Effective mass along ∇z from the ground state's density, in a base-centred orthorhombic lattice with space group Cmce

In the infinite continuum, H = −∇² + (∇²√ρ)/√ρ has ground state √ρ, where

ρ = 1 − 0.7 C₁ + 0.7 C₂
C₁ = cos x cos y cos z
C₂ = cos x sin y sin 2z

The coordinates are the phases of the reciprocal basis vectors, in which ∇² = ∂x² + 1.5∂y² + 2∂z². For small k along ∇z the lowest band is φ|k|². Bound φ = m/m*, which is also a mean-field condensate's superfluid fraction at this density.

Bounds are rounded outwards (lower ones down, upper ones up). Percentages come from the printed numbers.

For periodic u, the state √ρ exp(iκ(z + u)) has energy κ²J, where J = ⟨ρ|∇(z + u)|²⟩ is a mean over the cell. The best u is exact to order κ², so φ = min J/2. Subdividing the cell proves 0.12 ≤ ρ ≤ 1.88, so φ ≥ 0.12. By Cauchy–Schwarz, any conserved current also gives a lower bound. A uniform one gives φ ≥ 1/⟨1/ρ⟩ ≥ 0.82, and straight streamlines (Leggett) the mean of each line's harmonic mean, φ ≥ 0.84. At fixed z, ρ averages to 1, so no u(z) improves on φ ≤ 1.

Any u has a residual r = ∇·ρ∇(z + u), and correcting it would lower J by exactly ⟨r (−∇·ρ∇)⁻¹ r⟩. Replacing ρ there by its extremes puts the minimum between J − R/0.12 and J − R/1.88, where R = ⟨r (−∇²)⁻¹ r⟩. These 14 waves are needed, with −∇²f = tf:

wave | t | mean square
f₁ = cos x cos y sin z | 4.5 | 1/8
f₂ = cos x sin y cos 2z | 10.5 | 1/8
f₃ = sin 2y cos z | 8 | 1/4
f₄ = sin 2z | 8 | 1/2
f₅ = cos 2x sin 2y cos z | 12 | 1/8
f₆ = cos 2x sin 2z | 12 | 1/4
f₇ = cos 2y sin 2z | 14 | 1/4
f₈ = cos 2x cos 2y sin 2z | 18 | 1/8
f₉ = sin 2y cos 3z | 24 | 1/4
f₁₀ = cos 2x sin 2y cos 3z | 28 | 1/8
f₁₁ = sin 4z | 32 | 1/2
f₁₂ = cos 2x sin 4z | 36 | 1/4
f₁₃ = cos 2y sin 4z | 38 | 1/4
f₁₄ = cos 2x cos 2y sin 4z | 42 | 1/8

∇z·∇C₁ = −2 f₁ and ∇z·∇C₂ = 4 f₂. So u = 0 has r = 1.4 f₁ + 2.8 f₂ and R = 1.4²×(1/8)/4.5 + 2.8²×(1/8)/10.5 ≈ 0.1478, giving 0.384 ≤ φ ≤ 0.961, which gains nothing from below. Next vary u in f₁ and f₂.

−∇·(C₁∇f₁) = (1/2) f₄ + (3/4) f₆ + (7/8) f₇ + (9/8) f₈
−∇·(C₂∇f₁) = (1/8) f₃ + (3/8) f₅ − (9/8) f₉ − (11/8) f₁₀
−∇·(C₁∇f₂) = (7/8) f₃ + (9/8) f₅ + (15/8) f₉ + (17/8) f₁₀
−∇·(C₂∇f₂) = 2 f₁₁ + (9/4) f₁₂ − (19/8) f₁₃ − (21/8) f₁₄

With coefficients c₁ and c₂, J = 2 − 0.35 c₁ − 0.7 c₂ + 0.5625 c₁² + 1.3125 c₂². Near its minimum, u = 0.31 f₁ + 0.27 f₂ has J ≈ 1.8522 and
r = 0.005 f₁ − 0.035 f₂ + 0.13825 f₃ + 0.1085 f₄ + 0.13125 f₅ + 0.16275 f₆ + 0.189875 f₇ + 0.244125 f₈ + 0.5985 f₉ + 0.7 f₁₀ − 0.378 f₁₁ − 0.42525 f₁₂ + 0.448875 f₁₃ + 0.496125 f₁₄.
Then R ≈ 0.0146 (its largest parts being 26% from f₉, 15% from f₁₁ and 15% from f₁₀), so 0.865 ≤ φ ≤ 0.923. The best u has the symmetry of ∇z·∇ρ, and all such waves up to a cutoff give:

symmetrized waves in u | J/2 ≤ | φ ≥ | φ ≤ | width/(1 − φ) | time
6 with t ≤ 10.5 | 0.926 | 0.869 | 0.922 | 63% | 1 ms
14 with t ≤ 18.5 | 0.925 | 0.875 | 0.922 | 56% | 1 ms
31 with t ≤ 32 | 0.920 | 0.898 | 0.919 | 25% | 1 ms
70 with t ≤ 56.5 | 0.9172 | 0.9113 | 0.9168 | 6.6% | 2 ms
155 with t ≤ 96.5 | 0.9164 | 0.9149 | 0.9163 | 1.7% | 27 ms
349 with t ≤ 168 | 0.91608 | 0.91582 | 0.91607 | 0.30% | 29 ms
518 with t ≤ 220.5 | 0.916042 | 0.915958 | 0.916037 | 0.094% | 66 ms

So 1.091658 ≤ m*/m ≤ 1.091754. The table's percentages take 1 − φ as 0.083963. Second order in ρ − 1 gives 1 − 0.1478/2, which is provably too high, by about 12% of 1 − φ. Along ∇x, φ lies in [0.9793, 0.9794], so that direction is lighter. Along ∇y, φ lies in [0.9665, 0.9667], so that direction is lighter.

Changing the modulation gives:

ρ | second order | certified φ
1 − 0.35 C₁ + 0.35 C₂ | 0.9815 | [0.9810, 0.9811]
1 + 0.7 C₂ | 0.9533 | [0.9500, 0.9501]
1 − 0.7 C₁ | 0.9728 | [0.9713, 0.9714]